Three lower bounds compared for a quadratic-plus-quartic potential in three dimensions

(a) A particle in three dimensions has H = −∇² + V with V = 9r⁴ + 2r² (ħ²/2m = 1). E₀ is its lowest energy with angular momentum ℓ = 2. Bound E₀ by a solvable potential, by a factorization and by Temple's inequality.
(b) As in (a), with V = 9r⁴ + 9r².

Bounds are rounded outwards (lower ones down, upper ones up). Gaps, percentages and ratios of misses come from the rounded numbers as printed.

(a) Writing ψ = r²Yf(r), with Y a spherical harmonic, makes f a radial function in 7 dimensions, with ∇²f = f″ + 6f′/r and weight r⁶.

The harmonic potential V₀ = 16r² has levels eₙ = 4(4n + 7). Since
  V − V₀ + 49/9 = 9r⁴ − 14r² + 49/9 = 9(r² − 7/9)² ≥ 0
min–max gives E₀ ≥ 28 − 49/9 = 203/9.

For real W(r), integrating ‖f′ + Wf‖² by parts gives H = A†A + U, with A = d/dr + W and U = V + div W − W², where div W = W′ + 6W/r (it is enough to treat f that vanish near r = 0). As A†A ≥ 0, E₀ ≥ inf U, and a number lies under U if the difference can be written with no negative term. With W = kr² + br + a, U = (9 − k²)r⁴ − 2bkr³ + (−2ak − b² + 2)r² + (8k − 2ab)r + 7b − a² + 6a/r, and inf U is largest near a = 0.472, b = 1.73 and k = 2.24. For W = 111r²/50 + 87r/50 + 12/25,
  div W = 444r/25 + 609/50 + 72/(25r) and W² = 12321r⁴/2500 + 9657r³/1250 + 12897r²/2500 + 1044r/625 + 144/625
  U = 10179r⁴/2500 − 9657r³/1250 − 7897r²/2500 + 10056r/625 + 14937/1250 + 72/(25r)
  r(U − 241/10) = 10179r⁵/2500 − 9657r⁴/1250 − 7897r³/2500 + 10056r²/625 − 7594r/625 + 72/25 = (r − 1)²[(r − 2/3)²(10179r/2500 + 582/625) + (3072/625)(r − 17/24)²] + r²/625 + 3r/625 ≥ 0
so E₀ ≥ 241/10 = 24.1.

Let E₁ be the next level in this sector. The harmonic potential V₀ = 25r² has levels eₙ = 5(4n + 7). Since
  V − V₀ + 59/4 = 9r⁴ − 23r² + 59/4 = 9(r² − 23/18)² + 1/18 ≥ 0
min–max gives E₁ ≥ 55 − 59/4 = 161/4. If E₁ ≥ ρ, then (H − E₀)(H − ρ) ≥ 0, so a state of mean energy η < ρ and variance σ² gives Temple's bounds η − σ²/(ρ − η) ≤ E₀ ≤ η.

For f = φ = e^(−9r²/4), (H − 63/2)f = (9r⁴ − 73r²/4)φ. Averaging over the normalized φ², ⟨rⁿ⁺²⟩/⟨rⁿ⟩ = (n + 7)/9, so ⟨r²⟩ = 7/9, ⟨r⁴⟩ = 7/9, ⟨r⁶⟩ = 77/81 and ⟨r⁸⟩ = 1001/729. Then
  (f, (H − 63/2)f) = ⟨9r⁴ − 73r²/4⟩ = 7 − 511/36 = −259/36
  ‖(H − 63/2)f‖² = ⟨81r⁸ − 657r⁶/2 + 5329r⁴/16⟩ = 1001/9 − 5621/18 + 37303/144 = 8351/144
so η = 63/2 − 259/36 = 875/36 and σ² = 8351/144 − (259/36)² = 4039/648. Thus E₀ ≥ 875/36 − (4039/648)/(161/4 − 875/36) = 1961/82 > 23.914.

So 24.100 ≤ E₀ ≤ 24.306, a gap of 0.85% of the height above the bottom of the well. Numerically (uncertified) E₀ ≈ 24.1664. On the same scale the lower bounds 22.555, 24.100 and 23.914 miss it by 6.7%, 0.27% and 1.0%, and the upper by 0.58%. Here the factorization comes 0.2524/0.0664 ≈ 3.8 times closer than Temple's inequality.

(b) The harmonic potential V₀ = 81r²/4 has levels eₙ = (9/2)(4n + 7). Since
  V − V₀ + 225/64 = 9r⁴ − 45r²/4 + 225/64 = 9(r² − 5/8)² ≥ 0
min–max gives E₀ ≥ 63/2 − 225/64 = 1791/64.

With W = br² + ar, U = (9 − b²)r⁴ − 2abr³ + (9 − a²)r² + 8br + 7a, and inf U is largest near a = 4.12 and b = 0.837. For W = 3r²/4 + 67r/16,
  div W = 6r + 469/16 and W² = 9r⁴/16 + 201r³/32 + 4489r²/256
  U = 135r⁴/16 − 201r³/32 − 2185r²/256 + 6r + 469/16
  U − 86/3 = (r − 11/12)²(135r²/16 + 147r/16 + 7/32) + (r − 2/3)² + 11r/768 + 9/512 ≥ 0
so E₀ ≥ 86/3 > 28.666.

The harmonic potential V₀ = 25r² has levels eₙ = 5(4n + 7). Since
  V − V₀ + 64/9 = 9r⁴ − 16r² + 64/9 = 9(r² − 8/9)² ≥ 0
min–max gives E₁ ≥ 55 − 64/9 = 431/9.

For f = φ = e^(−5r²/2), (H − 35)f = (9r⁴ − 16r²)φ. Averaging over the normalized φ², ⟨rⁿ⁺²⟩/⟨rⁿ⟩ = (n + 7)/10, so ⟨r²⟩ = 7/10, ⟨r⁴⟩ = 63/100, ⟨r⁶⟩ = 693/1000 and ⟨r⁸⟩ = 9009/10000. Then
  (f, (H − 35)f) = ⟨9r⁴ − 16r²⟩ = 567/100 − 56/5 = −553/100
  ‖(H − 35)f‖² = ⟨81r⁸ − 288r⁶ + 256r⁴⟩ = 729729/10000 − 24948/125 + 4032/25 = 346689/10000
so η = 35 − 553/100 = 2947/100 and σ² = 346689/10000 − (553/100)² = 511/125. Thus E₀ ≥ 2947/100 − (511/125)/(431/9 − 2947/100) > 29.248.

So 29.248 ≤ E₀ ≤ 29.470, a gap of 0.76% of the height above the bottom of the well. Numerically (uncertified) E₀ ≈ 29.3866. On the same scale the lower bounds 27.984, 28.666 and 29.248 miss it by 4.8%, 2.5% and 0.47%, and the upper by 0.28%. Here Temple's inequality comes 0.7206/0.1386 ≈ 5.2 times closer than the factorization.